Stark shift of thiophosgene at 10 kV/cm

Treat thiophosgene (SMILES S=C(Cl)Cl) as a rigid rotor with principal axes a, b and c, ignoring nuclear spin. Its calculated dipole (B3LYP/def2-TZVPPD) is 0.5 D along the a axis. With no angular momentum about the field, a state is a function of the field's direction n = (x, y, z) in the frame (a, b, c). In GHz, with its rounded rotational constants, a coupling of 0.5034 per D·kV/cm and L = −i n×∇ on the unit sphere,

H = 3.526 L_x² + 3.439 L_y² + 1.741 L_z² − 2.52x.

Bound its lowest eigenvalue E, and how well 10 kV/cm orients the dipole. All claims are about this model, not about experiment.

Bounds, including derived ones and any figure marked "at least", are rounded outwards (lower ones down, upper ones up). Gaps and percentages come from the printed bounds.

The field term alone gives E ≥ −2.52. To use the kinetic energy, take Barta's bound E ≥ min Hψ/ψ with ψ = exp(k·n). The linear part of this local energy is (5.18k_x − 2.52)x, when k_y = k_z = 0, and the rest is −3.526(n×k)_x² − 3.439(n×k)_y² − 1.741(n×k)_z². Cancelling the linear part, with k ≈ (0.486, 0, 0), proves E ≥ −0.814. The better choice k = (0.4, 0, 0) has

Hψ/ψ ≈ −0.448x − 0.2786y² − 0.5502z².

Add 0.551(x² + y² + z² − 1), which is zero, and complete the squares:

0.551(x − 0.4065)² + 0.2724y² + 0.00076z² − 0.6421.

Done in exact fractions, this gives E ≥ −0.643.

From above, k = (0.46, 0, 0) has |⟨n⟩| = coth 2|k| − 1/(2|k|) = 0.290649, with |k| = 0.460000, and energy (0.290649/0.460000)(2.59·0.46² − 2.52·0.46). Hence E ≤ −0.3861.

For a convergent ladder, keep the spherical harmonics up to J, and within the rest replace the field term by its minimum, −2.52. That lowers H and leaves only shell J + 1 coupled; higher shells lie above 1.741(J + 2)(J + 3) − 2.52. At J = 0 the coupled levels solve E = −2.52²/[3(2.660 − E)], the rest of shell 1 lies at 2.747 and 4.445, and the bound is the least of all these.

J | lower | Ritz (upper) | gap/|E| | time
0 | −0.65 | 0 | 168% | 5 ms
1 | −0.3893 | −0.3806 | 2.2% | 6 ms
2 | −0.387831 | −0.387801 | 0.0077% | 7 ms
3 | −0.38782820 | −0.38782816 | 1.0×10⁻⁵% | 7 ms

So the exponentials miss E by 66% from below and 0.45% from above, and the ladder passes them at J = 1 and J = 2. Second-order perturbation theory, −(2.52²/5.18)/3 = −0.4086, is too low by at least 0.020. Harmonic libration about the field, with quanta 2.962 and 4.163, gives half their sum less 2.52, or 1.0425, too high by at least 1.4.

E is concave in the field, and its slope against the relative field is −2.52⟨cos⟩, for the angle between dipole and field. At 9.9 and 10.1 kV/cm it is at least −0.380474 and −0.395243, against at most −0.387828 midway. So (−0.380474 + 0.387828)/0.01 ≤ 2.52⟨cos⟩ ≤ (−0.387828 + 0.395243)/0.01, and for thiophosgene ⟨cos⟩ lies in [0.2918, 0.2943]. The next eigenvalue of this H, 5.18 above E without a field, lies in [5.121675, 5.121679] by the last row's matrices, which is 5.50950 to 5.50951 above it.

Gaps and ratios use the printed bounds unless stated. Intermediate decimals and uncertified values are each rounded from full precision, but the libration estimate uses the printed ones. The comparisons with E use the table's best bounds, which are tighter than the worked exponentials'.